Bounds from closed walks for the Hubbard model on a two-dimensional net with four-rings and two sites per cell at n = 1

Spin-½ electrons move on an infinite two-dimensional lattice with sites A and B in each cell. Each cell's bonds, with the far end's cell offset in brackets, are of two types:
  α: A–B, A–B(0,1)
  β: B–B(1,0), B–B(1,1)
Coordination numbers are 2 for A, and 6 for B.

  H = −Σ_bonds t T_ij + Σ_sites U d_i,

with T_ij = Σ_σ (c†_iσ c_jσ + h.c.), n_i = n_i↑ + n_i↓ and d_i = n_i↑ n_i↓. Here t = 1 and U = 8. There is n = 1 electron per site, and e is the ground-state energy per site. What do closed walks prove about e and ⟨d⟩?

Bounds are rounded outwards (lower ones down, upper ones up). Gaps come from the printed bounds, as does the percentage after “at least”, which is rounded down.

The Langer–Mattis bound. The lattice is bipartite, so averaging over particle–hole conjugation makes every ⟨n_iσ⟩ = ½. Then b_iσ = (2n_i,−σ − 1)c_iσ has {b, b†} = 1 and ⟨{c, b†}⟩ = 0, so c and b obey Pauli's principle as two orbitals would. Since d = (c†b + b†c)/4 + n_σ/2, H is quadratic in them apart from U/4 per site, and a level ε of the hopping matrix gives the block [[ε, 1], [1, 0]] for each spin. Filling the negative levels gives
  e ≥ 2 − avg √(ε² + 4),
where avg is the mean over that matrix's spectrum. The Fermi sea in a staggered magnetic field ±Δ has ⟨d_i⟩ = ¼ − m_i², m_i being its staggered shift of ⟨n_i↑⟩. With |U|m² ≥ 2Δm − Δ²/|U|,
  e ≤ 2 + Δ²/8 − avg √(ε² + Δ²).

At wave vector k the levels solve ε² + (2 cos k₁ + 2 cos(k₁ + k₂))ε − 2 − 2 cos k₂ = 0. Let w count the walks of j steps to each site. Then Σw², averaged over the start, is M_2j = avg ε^2j.
  From A, by j:
    1: 1 on B, B(0,1). Σw² = 2.
    2: 2 on B(−1,0), A, B(1,1); 1 on B(−1,−1), B(−1,1), A(0,−1), A(0,1), B(1,0), B(1,2). Σw² = 18.
    3: 9 on B, B(0,1); 3 on B(−2,−1), B(−2,0), A(−1,−1), A(−1,0), B(0,−1), B(0,2), A(1,0), A(1,1), B(2,1), B(2,2); 1 on B(−2,−2), B(−2,1), A(−1,−2), A(−1,1), A(1,−1), A(1,2), B(2,0), B(2,3). Σw² = 260.
    4: 30 on B(−1,0), B(1,1); 20 on 4 sites; 18 on A; 12 on A(0,−1), A(0,1); 6 on 4 sites; 5 on 4 sites; 4 on 8 sites; 3 on A(0,−2), A(0,2); 1 on 8 sites. Σw² = 4410.
    5: 130 on B, B(0,1); 70 on 4 sites; 65 on B(0,−1), B(0,2); 50 on 4 sites; 35 on 4 sites; 25 on 4 sites; 13 on B(0,−2), B(0,3); 10 on 8 sites; 7 on 4 sites; 5 on 12 sites; 1 on 8 sites. Σw² = 80892.
  From B, by j:
    1: 1 on B(−1,−1), B(−1,0), A(0,−1), A, B(1,0), B(1,1). Σw² = 6.
    2: 6 on B; 3 on B(0,−1), B(0,1); 2 on B(−2,−1), A(−1,−1), A(1,0), B(2,1); 1 on B(−2,−2), B(−2,0), A(−1,−2), A(−1,0), A(1,−1), A(1,1), B(2,0), B(2,2). Σw² = 78.
    3: 15 on 4 sites; 9 on A(0,−1), A; 5 on 4 sites; 3 on 10 sites; 1 on 8 sites. Σw² = 1260.
    4: 78 on B; 52 on B(0,−1), B(0,1); 42 on B(−2,−1), B(2,1); 30 on A(−1,−1), A(1,0); 28 on 4 sites; 20 on 4 sites; 13 on B(0,−2), B(0,2); 7 on 4 sites; 6 on 4 sites; 5 on 4 sites; 4 on 8 sites; 1 on 8 sites. Σw² = 22470.
    5: 250 on 4 sites; 130 on A(0,−1), A; 125 on 4 sites; 90 on 4 sites; 70 on 4 sites; 65 on A(0,−2), A(0,1); 45 on 4 sites; 35 on 4 sites; 25 on 4 sites; 13 on A(0,−3), A(0,2); 10 on 8 sites; 9 on 4 sites; 7 on 4 sites; 5 on 8 sites; 1 on 8 sites. Σw² = 424116.
Carried on to j = 6, this gives M_2 = (2 + 6)/2 = 4, M_4 = (18 + 78)/2 = 48, M_6 = (260 + 1260)/2 = 760, M_8 = (4410 + 22470)/2 = 13440, M_10 = 252504 and M_12 = 4930464.

In x = ε², the square root has negative even derivatives and positive odd ones. So Gauss's quadrature overestimates its mean, and Radau's, with an extra node at x = 0, underestimates it.
  One Gauss node, at M_2: e ≥ 2 − √(4 + 4) ≥ −0.8285.
  One Radau node, at M_4/M_2 = 12 with weight M_2²/M_4 = 1/3, and Δ = 3.6: 2 + 1.62 − (2/3) × 3.6 − (1/3)√(12 + 12.96) gives e ≤ −0.4453.
More nodes are zeros of the orthogonal polynomials P_(j+1) = εP_j − a_j P_(j−1), with a_j = 4, 8, 5.75, 527/92, 76796/12121, ≈5.3890. Numbers marked ≈ are rounded from exact fractions, which the later steps use. An equation with ≈ has rounded coefficients, and the nodes solve the exact one. Each sum is of weight × square root, and its bound is certified from unrounded values.
  Gauss, to M_6: 4x² − 71x + 92 = 0 at 1.40736 and 16.34264; 0.82641 × 2.32537 + 0.17359 × 4.51028 ≈ 2.70465, so e ≥ −0.7047.
  Radau, to M_8, Δ = 3.6: 23x² − 540x + 2110 = 0 at 4.95179 and 18.52648; 0.49953 × 3.60000 + 0.38837 × 4.23223 + 0.11210 × 5.61128 ≈ 4.07100, so e ≤ −0.4510.
  Gauss, to M_10: 527x³ − 15712x² + 107613x − 76796 = 0 at 0.80589, 9.06842 and 19.93973; 0.71343 × 2.19223 + 0.21056 × 3.61503 + 0.07601 × 4.89282 ≈ 2.69709, so e ≥ −0.6971.
  Radau, to M_12, Δ = 3.6: x³ − 35.203x² + 330.72x − 640.11 ≈ 0 at 2.603705, 11.846098 and 20.753280; 0.385807 × 3.600000 + 0.408947 × 3.945086 + 0.148679 × 4.980572 + 0.056567 × 5.806314 ≈ 4.071189, so e ≤ −0.4511.
Walks of 16 steps give −0.6963 ≤ e ≤ −0.4511, and of 24 or 32 steps give −0.6962 ≤ e ≤ −0.4511, in <0.1 s. By Radau's rule the lower formula is at most −0.6961.

Anderson's bound instead spreads one cell of H − μN over equivalent terms of an operator h on the sites A00 B00 B01 A10 B10 B11, numbered from 1, and takes its lowest level over all particle numbers. Sites are named by position, so B10 is site B of cell (1,0). The best weights, at μ = 4, round to
  h = −1.21(T_12 + T_46)/2 − 0.79(T_13 + T_45)/2 − (T_25 + T_36)/2 − T_26 + 8(d_1 + d_4)/2 + 7.18(d_2 + d_6)/2 + 0.82(d_3 + d_5)/2 − 4(n_1 + n_4)/2 − 3.59(n_2 + n_6)/2 − 0.41(n_3 + n_5)/2.
With 0, 1, 2, … electrons the lowest levels are about 0.00, −3.25, −5.97, −7.92, −9.19, −9.57, −9.856, −9.57, −9.19, −7.92, −5.97, −3.25, 0.00. The proved minimum gives e ≥ [−9.8561 + 4 × 2]/2 ≥ −0.9281. A separate certificate, not shown, has less rounded coefficients, and its own minimum over all particle numbers gives −0.9280.
Below, U varies, and the best bounds' gap is relative to |upper bound|.
U | Langer–Mattis | cluster | upper bound | gap
2 | −1.1883 | −1.6133 | −1.0628 | 12%
4 | −0.9652 | −1.3245 | −0.7484 | 29%
8 | −0.6962 | −0.9280 | −0.4511 | 54%
16 | −0.4347 | −0.5362 | −0.2426 | 79%
32 | −0.2396 | −0.2783 | −0.1240 | 93%
The cluster is better in no row. At large U the two formulas tend to −8/|U| and −4/|U|.

At U = 8, a Hartree–Fock state in a doubled cell (local spins up to 0.47, hardly any net spin) improves the upper bound to −0.4552, so at least 1% of the gap between the two 32-step bounds lies on the upper side. Thus −0.6962 ≤ e ≤ −0.4552. The lower bound comes from walks of 32 steps, by a separate certificate that is not shown. Since e is concave in U with slope ⟨d⟩, the chord to U = 32 gives ⟨d⟩ ≥ (−0.2396 + 0.4552)/24 ≥ 0.008, and that to U = 2 gives ⟨d⟩ ≤ (−0.4552 + 1.1883)/6 ≤ 0.123. Uncertified, the lower formula's slope is 0.050, and the best trial state has 0.048.